Glauber dynamics of the three-state Potts model on the diamond chain

Every site of the diamond chain (each hub site has 4 slanted bonds; each side site has 2 slanted bonds and 1 vertical bond) has a colour a, b or c. A configuration's weight has a factor 5/2 per slanted bond with equal colours and 1/2 per vertical bond with equal colours. At rate 1 each site is redrawn given the rest. Bound the generator's least nonzero decay rate Δ, for all large periodic systems whose length is a multiple of 6 cells.

All bounds and ranges are rounded outwards (lower limits down, upper ones up). The percentage width comes from the printed bounds.

Dobrushin's bound. A one-site difference between two coupled copies heals at rate 1. It spreads to a neighbour no faster than its influence, the total variation by which it changes that neighbour's law. So Δ ≥ 1 − Σ influence. Throughout, outside neighbours are treated as independent, even if shared or adjacent, which only adds cases. A site's law, as one neighbour (the partner) changes, with one row for each value of its odds, up to symmetry:
other neighbours | odds a:b:c without the partner | odds if the partner is a, b, c | influence
hub site, slanted bond:
slanted abc | 1:1:1 | 5:2:2, 2:5:2, 2:2:5 | 1/3
slanted aab | 25:10:4 | 125:20:8, 25:25:4, 5:2:2 | 325/918
slanted aaa | 125:8:8 | 625:16:16, 125:20:8, 125:8:20 | 500/3723
side site, slanted bond:
slanted a, vertical b | 5:1:2 | 25:2:4, 10:5:4, 5:1:5 | 120/341
slanted a, vertical a | 5:4:4 | 25:8:8, 5:10:4, 5:4:10 | 270/779
side site, vertical bond:
slanted ab | 5:5:2 | 5:10:4, 10:5:4, 5:5:1 | 5/19
slanted aa | 25:4:4 | 25:8:8, 25:2:4, 25:4:2 | 250/1271
Here weighting hub and side sites 5:4 multiplies each term by the neighbour's weight over the site's, and 1 − max((16/5)·120/341, (5/2)·325/918 + 1·5/19) is about −0.15, so it fails.

Pairs. Minus the generator is a sum H of projectors hₓ = 1 − (conditional average over site x), which commute unless adjacent, so H² ≥ H + Σ{h,h′} over bonds. Also {h,h′} ≥ −c(th + h′/t) for any t > 0, with c the two sites' maximal correlation given the rest. The largest distinct values:
bond | their odds without each other | joint weights | c²
slanted | 25:10:4, 5:4:4 | [[625,200,200], [100,200,80], [40,32,80]] | 0.1172
slanted | 25:10:4, 5:2:1 | [[625,100,50], [100,100,20], [40,16,20]] | 0.1170
slanted | 25:10:4, 4:5:4 | [[250,125,100], [40,125,40], [16,20,40]] | 0.1160
slanted | 25:10:4, 2:5:1 | [[125,125,25], [20,125,10], [8,20,10]] | 0.1160
vertical | 25:4:4, 25:4:4 | [[625,200,200], [200,16,32], [200,32,16]] | 0.0387
vertical | 25:4:4, 5:5:2 | [[125,250,100], [40,20,16], [40,40,8]] | 0.0461
vertical | 5:5:2, 5:5:2 | [[25,50,20], [50,25,20], [20,20,4]] | 25/361
vertical | 5:5:2, 5:2:5 | [[25,20,50], [50,10,50], [20,8,10]] | 0.0470
So c ≤ 0.3424 on slanted bonds and 5/19 on vertical bonds. Then weighting hub and side sites 5:4 multiplies each term by the neighbour's weight over the site's, and 1 − max((16/5)·0.3424, (5/2)·0.3424 + 1·5/19) is about −0.12, so it fails.

Clusters. A semidefinite program shares the products in H² among the bonds and the connected sets of k sites, so that each set's Σb{h,h′} + Σah is ≥ 0 for every boundary. Then Δ ≥ 1 − Σa, summed over the sets that contain a site.
k | shapes | boundary cases | Δ ≥ (each a constant) | Δ ≥ (each a depends on the neighbours) | unknowns in the latter | seconds
2 | 2 | 111 | fails (≈ −0.11) | fails (≈ −0.036) | 75 | 0.1
3 | 3 | 582 | 0.175 | 0.229 | 255 | 15
Without the positive products of non-neighbours, k = 3 gives 0.222.

Upper bound. Δ ≤ ⟨H²⟩/⟨H⟩ for any test function. Take Σεₓuₓ, with u = 1, 0, 0 on a, b, c and ε of one sign, of size 2:1 on hub and side sites. With dₓ = hₓuₓ, the ratio is 1 + 2Σ_bonds Re(ε*ε′)⟨dd′⟩/Σ_sites |ε|²⟨d²⟩. Each average lies between its extremes over all boundary conditions of a surrounding patch:
patch | ⟨d²⟩ hub | ⟨d²⟩ side | ⟨dd′⟩ slanted | ⟨dd′⟩ vertical | Δ ≤
6 sites (0.04 s) | 0.134 to 0.175 | 0.165 to 0.208 | −0.0551 to −0.0377 | 0.0274 to 0.0434 | 0.538
10 sites (0.09 s) | 0.147 to 0.164 | 0.178 to 0.191 | −0.0492 to −0.0426 | 0.0324 to 0.0371 | 0.415
12 sites (0.5 s) | 0.151 to 0.159 | 0.179 to 0.188 | −0.0471 to −0.0439 | 0.033 to 0.0361 | 0.378
Per cell, the last is 1 + (−16·0.0439 + 2·0.0361)/(4·0.159 + 2·0.188). So 0.229 ≤ Δ ≤ 0.378, a width of 39% of the upper bound.